Local energies for the Bose–Hubbard model on a graph of eight sites and 14 bonds

The bonds ⟨ij⟩ are 1–2, 1–3, 2–3, 2–4, 2–5, 2–6, 3–5, 3–6, 3–7, 4–6, 5–6, 5–7, 5–8, 6–8. N bosons have H = −Σ t(bᵢ†bⱼ + bⱼ†bᵢ) + Σ U nᵢ(nᵢ − 1)/2. Enclose the lowest eigenvalue E₀ for
  (a) N = 2; t = 1; U = 4
  (b) N = 2; t = 1; U = 8
  (c) N = 2; t = 1 on 2–3, 2–6, 3–5, 5–6 and 3 elsewhere; U = 3

Bounds are rounded outwards (lower ones down, upper ones up). Percentages come from the rounded numbers as printed.

(a) Use the symmetric wavefunction ψ of the N positions, labelled by the sites' occupations. A hop from a site with n bosons then carries a factor n. No off-diagonal element is positive, so by Perron–Frobenius some ground state is nonnegative and has every symmetry. Up to the site permutations (1 4 8 7)(2 6 5 3) and (1 4)(3 6)(7 8), the amplitudes (with their weights) are ψ₁ on 20000000 (4), ψ₂ on 11000000 (16), ψ₃ on 10010000 (8), ψ₄ on 10001000 (16), ψ₅ on 10000001 (4), ψ₆ on 02000000 (4), ψ₇ on 01100000 (8), ψ₈ on 01001000 (4). The weight w counts the configurations that share an amplitude, times N!/Π nᵢ!. H is symmetric for the squared norm Σ wψ², and ⟨H⟩ = Σ wψ(Hψ)/Σ wψ². On the amplitudes, H acts as
  (Hψ)₁ = 4ψ₁ − 4ψ₂
  (Hψ)₂ = −ψ₁ − ψ₂ − ψ₃ − 2ψ₄ − ψ₆ − ψ₇
  (Hψ)₃ = −2ψ₂ − 2ψ₄
  (Hψ)₄ = −2ψ₂ − ψ₃ − ψ₄ − ψ₅ − ψ₇ − ψ₈
  (Hψ)₅ = −4ψ₄
  (Hψ)₆ = −4ψ₂ + 4ψ₆ − 4ψ₇ − 2ψ₈
  (Hψ)₇ = −2ψ₂ − 2ψ₄ − 2ψ₆ − 2ψ₇ − 2ψ₈
  (Hψ)₈ = −4ψ₄ − 2ψ₆ − 4ψ₇
The row sums are 0, −7, −4, −7, −4, −6, −10, −10, so E₀ ≥ −10 (Gershgorin).

For any positive ψ, the lowest level is a weighted average of the entry-by-entry ratios Hψ/ψ, as the overlap of ψ with that nonnegative ground state shows. So the least ratio is a lower bound (Barta), while ⟨H⟩ is an upper bound. ψ = (1, 2, 1, 2, 1, 3, 4, 4) gives Hψ = (−4, −15, −8, −16, −8, −20, −30, −30), with ratios of about −4, −7.5, −8, −8, −8, −6.67, −7.5, −7.5. The least gives E₀ ≥ −8, and ⟨H⟩ = (−16 − 480 − 64 − 512 − 32 − 240 − 960 − 480)/(4 + 64 + 8 + 64 + 4 + 36 + 128 + 64) = −232/31 ≤ −7.4838.

ψ = (4, 10, 6, 11, 6, 14, 20, 20) gives Hψ = (−24, −76, −42, −83, −44, −104, −150, −152), with ratios of about −6, −7.6, −7, −7.55, −7.33, −7.43, −7.5, −7.6. The least gives E₀ ≥ −38/5 = −7.6, and ⟨H⟩ = (−384 − 12160 − 2016 − 14608 − 1056 − 5824 − 24000 − 12160)/(64 + 1600 + 288 + 1936 + 144 + 784 + 3200 + 1600) = −4513/601 ≤ −7.5091.

Hence −7.6 ≤ E₀ ≤ −7.5091, a gap of 1.2% of the trial energy's depth below the best unsymmetrized configuration (at 0). Numerically (uncertified) E₀ ≈ −7.5118, so the lower bound has 97% of the slack.

(b) Now
  (Hψ)₁ = 8ψ₁ − 4ψ₂
  (Hψ)₂ = −ψ₁ − ψ₂ − ψ₃ − 2ψ₄ − ψ₆ − ψ₇
  (Hψ)₃ = −2ψ₂ − 2ψ₄
  (Hψ)₄ = −2ψ₂ − ψ₃ − ψ₄ − ψ₅ − ψ₇ − ψ₈
  (Hψ)₅ = −4ψ₄
  (Hψ)₆ = −4ψ₂ + 8ψ₆ − 4ψ₇ − 2ψ₈
  (Hψ)₇ = −2ψ₂ − 2ψ₄ − 2ψ₆ − 2ψ₇ − 2ψ₈
  (Hψ)₈ = −4ψ₄ − 2ψ₆ − 4ψ₇
The row sums are 4, −7, −4, −7, −4, −2, −10, −10, so E₀ ≥ −10.

ψ = (1, 3, 2, 3, 2, 3, 5, 5) gives Hψ = (−4, −20, −12, −23, −12, −18, −38, −38), with ratios of about −4, −6.67, −6, −7.67, −6, −6, −7.6, −7.6. The least gives E₀ ≥ −23/3 ≥ −7.6667, and ⟨H⟩ = (−16 − 960 − 192 − 1104 − 96 − 216 − 1520 − 760)/(4 + 144 + 32 + 144 + 16 + 36 + 200 + 100) = −1216/169 ≤ −7.1952.

ψ = (3, 10, 6, 11, 6, 10, 19, 19) gives Hψ = (−16, −70, −42, −81, −44, −74, −138, −140), with ratios of about −5.33, −7, −7, −7.36, −7.33, −7.4, −7.26, −7.37. The least gives E₀ ≥ −37/5 = −7.4, and ⟨H⟩ = (−192 − 11200 − 2016 − 14256 − 1056 − 2960 − 20976 − 10640)/(36 + 1600 + 288 + 1936 + 144 + 400 + 2888 + 1444) = −1978/273 ≤ −7.2454.

Hence −7.4 ≤ E₀ ≤ −7.2454, a gap of 2.1% of the trial energy's depth below the best unsymmetrized configuration (at 0). Numerically E₀ ≈ −7.2501, so the lower bound has 97% of the slack.

(c) Now
  (Hψ)₁ = 3ψ₁ − 12ψ₂
  (Hψ)₂ = −3ψ₁ − ψ₂ − 3ψ₃ − 4ψ₄ − 3ψ₆ − 3ψ₇
  (Hψ)₃ = −6ψ₂ − 6ψ₄
  (Hψ)₄ = −4ψ₂ − 3ψ₃ − ψ₄ − 3ψ₅ − 3ψ₇ − 3ψ₈
  (Hψ)₅ = −12ψ₄
  (Hψ)₆ = −12ψ₂ + 3ψ₆ − 4ψ₇ − 6ψ₈
  (Hψ)₇ = −6ψ₂ − 6ψ₄ − 2ψ₆ − 6ψ₇ − 2ψ₈
  (Hψ)₈ = −12ψ₄ − 6ψ₆ − 4ψ₇
The row sums are −9, −17, −12, −17, −12, −19, −22, −22, so E₀ ≥ −22.

ψ = (3, 4, 3, 4, 3, 6, 6, 6) gives Hψ = (−39, −74, −48, −74, −48, −90, −108, −108), with ratios −13, −18.5, −16, −18.5, −16, −15, −18, −18. The least gives E₀ ≥ −37/2 = −18.5, and ⟨H⟩ = (−468 − 4736 − 1152 − 4736 − 576 − 2160 − 5184 − 2592)/(36 + 256 + 72 + 256 + 36 + 144 + 288 + 144) = −491/28 ≤ −17.5357.

ψ = (4, 6, 4, 6, 4, 8, 9, 9) gives Hψ = (−60, −105, −72, −108, −72, −138, −160, −156), with ratios of about −15, −17.5, −18, −18, −18, −17.25, −17.78, −17.33. The least gives E₀ ≥ −18, and ⟨H⟩ = (−960 − 10080 − 2304 − 10368 − 1152 − 4416 − 11520 − 5616)/(64 + 576 + 128 + 576 + 64 + 256 + 648 + 324) ≤ −17.6084.

Hence −18 ≤ E₀ ≤ −17.6084, a gap of 2.2% of the trial energy's depth below the best unsymmetrized configuration (at 0). Numerically E₀ ≈ −17.6231, so the lower bound has 96% of the slack.